A moment hierarchy for spins 7/2 on a disdyakis dodecahedron

All 26 sites have spin s = 7/2. H = Σ J Sᵢ·Sⱼ over 72 bonds:
J = 1 on the path 1–2–…–26, 1–4, 1–6, 1–8, 2–4, 2–8, 2–9, 2–18, 3–17, 3–18, 4–6, 4–15, 4–16, 4–17, 5–14, 5–15, 6–8, 6–14, 7–12, 7–14, 8–10, 8–11, 8–12, 9–18, 10–18, 10–21, 10–22, 11–22, 12–14, 12–22, 13–22, 13–25, 14–25, 14–26, 15–24, 15–26, 16–24, 17–19, 17–24, 18–20, 18–21, 19–24, 20–22, 20–23, 20–24, 22–25, 23–25, 24–26
It has 3.0×10²³ states and 48 site symmetries. Enclose its ground-state energy E₀.

Bounds are rounded outwards (lower ones down, upper ones up). Gaps and percentages come from the printed bounds.

Luttinger–Tisza. As a matrix, J + diag(μ) ⪰ 0 for μ = 2 on {1,3,5,7,9,11,13,16,19,21,23,26}, 3 on {2,6,10,12,15,17,20,25} and 4 on {4,8,14,18,22,24}. Then H + ½Σ μSᵢ² is a sum of squares, and E₀ ≥ −½Σ μ s(s+1) = −½(12×2×15.75 + 8×3×15.75 + 6×4×15.75) ≥ −567.00. With s² instead, unentangled states have ⟨H⟩ ≥ −441.00.

Or split H into solvable pieces and their symmetry images, and add up the minima. S(A) sums the spins on the sites A:
  0.25 S(1,2,4)² ≥ 0.25×(1/2)×(3/2) = 0.1875 [48 images]
Pairs in several pieces get their full J: 2×0.5 = 1 on 1–2, 1–4, 2–4 (and pairs equivalent by symmetry). Subtract the squares' s(s+1) terms, 36×15.75 = 567. So E₀ ≥ 48×0.1875 − 567 = −558. Luttinger–Tisza's optimum would make 0.25 S(1,2,4)² ≈ 0.00, below its minimum.

Matrix-product states of spin 18 keeping 10, 30, 100 and 300 multiplets (370 s) certify E₀ ≤ −438.39, −458.56, −466.65 and −469.40. From below, minimize ⟨H⟩ over moments that obey ⟨O†O⟩ ≥ 0 for O in a growing span of operators, and two commutator conditions that any ground state meets. Quadratics are Sᵢ·Sⱼ, Sᵢ×Sⱼ and the symmetric traceless tensors SᵢᵃSⱼᵇ (also with i = j). Gaps are relative to the best trial energy, −469.40:
  the identity and the 26 spins, which is Luttinger–Tisza with the best μ (17 moments, <0.1 s): E₀ ≥ −567.00, gap 21%
  + quadratics on the 72 bonds (262 moments, 0.3 s): E₀ ≥ −485.39, gap 3.4%
  + quadratics on 216 pairs within distance 2 (1159 moments, 4 s): E₀ ≥ −475.83, gap 1.4%
  + quadratics on all 325 pairs (1333 moments, 10 s): E₀ ≥ −475.02, gap 1.2%
  + ⟨[H, Sᵢ·Sⱼ×Sₖ]⟩ = 0 (1333 moments, 10 s): E₀ ≥ −474.96, gap 1.2%
  + ⟨[O†, [H, O]]⟩ ≥ 0 (1333 moments, 33 s): E₀ ≥ −474.54, gap 1.1%
So −18.252 ≤ E₀/26 ≤ −18.053. Entanglement gains at least −441 + 469.4 = 28.4, and the enclosure's width, 5.14, is 18% of that.

The quadratics gain 91.98 in reaching −475.02. That bound falls to −484.58 (10% of the gain lost) without Sᵢ·Sⱼ, falls to −553.12 (85% of the gain lost) without Sᵢ×Sⱼ and barely changes without the tensors.

Uncertified mean ⟨Sᵢ·Sⱼ⟩ in the last relaxation (trial state in brackets), for 210 of the 325 pairs:
  distance 1: −7.11 (−6.80) on 24 pairs like 1–2, −6.53 (−6.46) on 24 pairs like 1–4, −6.13 (−6.29) on 24 pairs like 2–4
  distance 2: 11.85 (11.88) on 24 pairs like 1–3, −5.89 (−5.82) on 48 pairs like 1–10, 11.58 (11.66) on 12 pairs like 1–11, −5.64 (−5.78) on 24 pairs like 1–14
  distance 3: 11.39 (11.50) on 24 pairs like 1–13
  distance 4: 11.36 (11.45) on 6 pairs like 1–23
The pieces' gap of 19% arises as the trial state's unrounded correlations give 0.25 S(1,2,4)² ≈ 2.0 against 0.1875.

With ⟨H⟩ at most the trial energy, quadratics and commutators certify that in any ground state ⟨Sᵢ·Sⱼ⟩, averaged over the 24 pairs like 2–4, is in [−8.06, −3.72], out of [−15.75, 12.25]. Likewise 171.1 ≤ S(S+1) ≤ 535.1, so the total spin is between 13 and 22.